A Schur complement for hard-core bosons on a wheel with seven spokes

The bonds ⟨ij⟩ are 1–2, 1–7, 1–8, 2–3, 2–8, 3–4, 3–8, 4–5, 4–8, 5–6, 5–8, 6–7, 6–8, 7–8. N bosons, at most one to a site, have H = Σ [V nᵢnⱼ − t(bᵢ†bⱼ + bⱼ†bᵢ)]. Enclose the lowest eigenvalue E₀ for
  (a) N = 4; t = 1; V = 8 on 1–2, 1–7, 2–3, 3–4, 4–5, 5–6, 6–7 and −1 elsewhere
  (b) N = 4; t = 1; V = 1
  (c) N = 4; t = 3; V = 1

Bounds, including intermediate ones, are rounded outwards (lower ones down, upper ones up). Percentages come from the rounded numbers as printed.

(a) No off-diagonal element is positive, so by Perron–Frobenius some ground state is nonnegative and has every symmetry. Up to the site permutations (1 2 3 4 5 6 7) and (1 2)(3 7)(4 6), the amplitudes (with their weights) are ψ₁ on 11110000 (7), ψ₂ on 11101000 (14), ψ₃ on 11100001 (7), ψ₄ on 11011000 (7), ψ₅ on 11010100 (7), ψ₆ on 11010001 (14), ψ₇ on 11001001 (7), ψ₈ on 10101001 (7). The weight w counts the configurations that share an amplitude. H is symmetric for the squared norm Σ wψ², and ⟨H⟩ = Σ wψ(Hψ)/Σ wψ². On the amplitudes, H acts as
  (Hψ)₁ = 24ψ₁ − 2ψ₂ − 2ψ₃ − 2ψ₆
  (Hψ)₂ = −ψ₁ + 15ψ₂ − ψ₃ − ψ₄ − ψ₅ − ψ₆ − ψ₇ − ψ₈
  (Hψ)₃ = −2ψ₁ − 2ψ₂ + 13ψ₃ − 2ψ₆
  (Hψ)₄ = −2ψ₂ + 16ψ₄ − 2ψ₅ − 2ψ₆ − 2ψ₇
  (Hψ)₅ = −2ψ₂ − 2ψ₄ + 6ψ₅ − 2ψ₆ − 2ψ₈
  (Hψ)₆ = −ψ₁ − ψ₂ − ψ₃ − ψ₄ − ψ₅ + 4ψ₆ − ψ₇ − ψ₈
  (Hψ)₇ = −2ψ₂ − 2ψ₄ − 2ψ₆ + 5ψ₇ − 2ψ₈
  (Hψ)₈ = −2ψ₂ − 2ψ₅ − 2ψ₆ − 2ψ₇ − 5ψ₈

Single out ψ₈, which has the lowest diagonal entry. Call its index a, and write Hₐₖ for the coefficient of ψₖ in (Hψ)ₐ. The block Q of the other amplitudes has no positive off-diagonal element. So for any positive vector u, it exceeds the diagonal matrix of the ratios dₖ = (Qu)ₖ/uₖ by a sum of squares. Eliminating those amplitudes then proves H ≥ E, if E is below every dₖ and Σₖ HₐₖHₖₐ/(dₖ − E) ≤ Hₐₐ − E. With u = (1, …, 1) the ratios are 18, 9, 7, 8, 0, −2, −1, and E = −6.82 passes:
  2/(9 + 6.82) + 4/(0 + 6.82) + 2/(−2 + 6.82) + 4/(−1 + 6.82) ≤ 1.8152 ≤ −5 + 6.82 = 1.82.

With u = (1, 1, 1, 1, 3, 2, 3) the ratios are 16, 4, 5, −2, 10/3, −1, 7/3, and E = −6.43 passes:
  2/(4 + 6.43) + 4/(10/3 + 6.43) + 2/(−1 + 6.43) + 4/(7/3 + 6.43) ≤ 1.4263 ≤ −5 + 6.43 = 1.43.

For an upper bound, ψ = (0, 2, 1, 2, 5, 4, 6, 26) has Hψ = (−14, −14, 1, −2, −38, −26, −38, −164) and ⟨H⟩ = (−392 + 7 − 28 − 1330 − 1456 − 1596 − 29848)/(56 + 7 + 28 + 175 + 224 + 252 + 4732) = −4949/782 ≤ −6.3286. Second-order perturbation theory, Hₐₐ − Σₖ HₐₖHₖₐ/(Hₖₖ − Hₐₐ), gives −5 − 1/10 − 4/11 − 2/9 − 2/5 ≈ −6.086, provably too high.

Hence −6.43 ≤ E₀ ≤ −6.3286, a gap of 3.0% of the trial energy's depth below the best unsymmetrized configuration (at −3). Numerically (uncertified) E₀ ≈ −6.3496, so the lower bound has 79% of the slack.

(b) Now
  (Hψ)₁ = 3ψ₁ − 2ψ₂ − 2ψ₃ − 2ψ₆
  (Hψ)₂ = −ψ₁ + ψ₂ − ψ₃ − ψ₄ − ψ₅ − ψ₆ − ψ₇ − ψ₈
  (Hψ)₃ = −2ψ₁ − 2ψ₂ + 5ψ₃ − 2ψ₆
  (Hψ)₄ = −2ψ₂ + 2ψ₄ − 2ψ₅ − 2ψ₆ − 2ψ₇
  (Hψ)₅ = −2ψ₂ − 2ψ₄ − ψ₅ − 2ψ₆ − 2ψ₈
  (Hψ)₆ = −ψ₁ − ψ₂ − ψ₃ − ψ₄ − ψ₅ + 3ψ₆ − ψ₇ − ψ₈
  (Hψ)₇ = −2ψ₂ − 2ψ₄ − 2ψ₆ + 4ψ₇ − 2ψ₈
  (Hψ)₈ = −2ψ₂ − 2ψ₅ − 2ψ₆ − 2ψ₇ + ψ₈

Single out ψ₅. With u = (1, …, 1) the ratios are −3, −5, −1, −4, −3, −4, −5, and E = −6.7 passes:
  2/(−5 + 6.7) + 4/(−4 + 6.7) + 2/(−3 + 6.7) + 4/(−5 + 6.7) ≤ 5.5515 ≤ −1 + 6.7 = 5.7.

For an upper bound, ψ = (4, 8, 3, 9, 14, 6, 7, 10) has Hψ = (−22, −45, −21, −52, −80, −37, −38, −60) and ⟨H⟩ = (−616 − 5040 − 441 − 3276 − 7840 − 3108 − 1862 − 4200)/(112 + 896 + 63 + 567 + 1372 + 504 + 343 + 700) = −3769/651 ≤ −5.7895. Second-order perturbation theory gives −1 − 1 − 4/3 − 1/2 − 2 ≈ −5.833, within the bounds.

Hence −6.7 ≤ E₀ ≤ −5.7895, a gap of 13% of the trial energy's depth below the best unsymmetrized configuration (at 1). Numerically E₀ ≈ −5.7957, so the lower bound has over 99% of the slack.

(c) Now
  (Hψ)₁ = 3ψ₁ − 6ψ₂ − 6ψ₃ − 6ψ₆
  (Hψ)₂ = −3ψ₁ − ψ₂ − 3ψ₃ − 3ψ₄ − 3ψ₅ − 3ψ₆ − 3ψ₇ − 3ψ₈
  (Hψ)₃ = −6ψ₁ − 6ψ₂ + 5ψ₃ − 6ψ₆
  (Hψ)₄ = −6ψ₂ + 2ψ₄ − 6ψ₅ − 6ψ₆ − 6ψ₇
  (Hψ)₅ = −6ψ₂ − 6ψ₄ − 5ψ₅ − 6ψ₆ − 6ψ₈
  (Hψ)₆ = −3ψ₁ − 3ψ₂ − 3ψ₃ − 3ψ₄ − 3ψ₅ + ψ₆ − 3ψ₇ − 3ψ₈
  (Hψ)₇ = −6ψ₂ − 6ψ₄ − 6ψ₆ + 4ψ₇ − 6ψ₈
  (Hψ)₈ = −6ψ₂ − 6ψ₅ − 6ψ₆ − 6ψ₇ − 3ψ₈

Single out ψ₅. With u = (1, …, 1) the ratios are −15, −19, −13, −16, −17, −20, −21, and E = −24.69 passes:
  18/(−19 + 24.69) + 36/(−16 + 24.69) + 18/(−17 + 24.69) + 36/(−21 + 24.69) ≤ 19.4030 ≤ −5 + 24.69 = 19.69.

For an upper bound, ψ = (4, 7, 4, 8, 11, 7, 7, 10) has Hψ = (−96, −160, −88, −176, −247, −146, −164, −222) and ⟨H⟩ = (−2688 − 15680 − 2464 − 9856 − 19019 − 14308 − 8036 − 15540)/(112 + 686 + 112 + 448 + 847 + 686 + 343 + 700) ≤ −22.2651. Second-order perturbation theory gives −5 − 9/2 − 36/7 − 3 − 18 ≈ −35.643, provably too low.

Hence −24.69 ≤ E₀ ≤ −22.2651, a gap of 10% of the trial energy's depth below the best unsymmetrized configuration (at 1). Numerically E₀ ≈ −22.2872, so the lower bound has over 99% of the slack.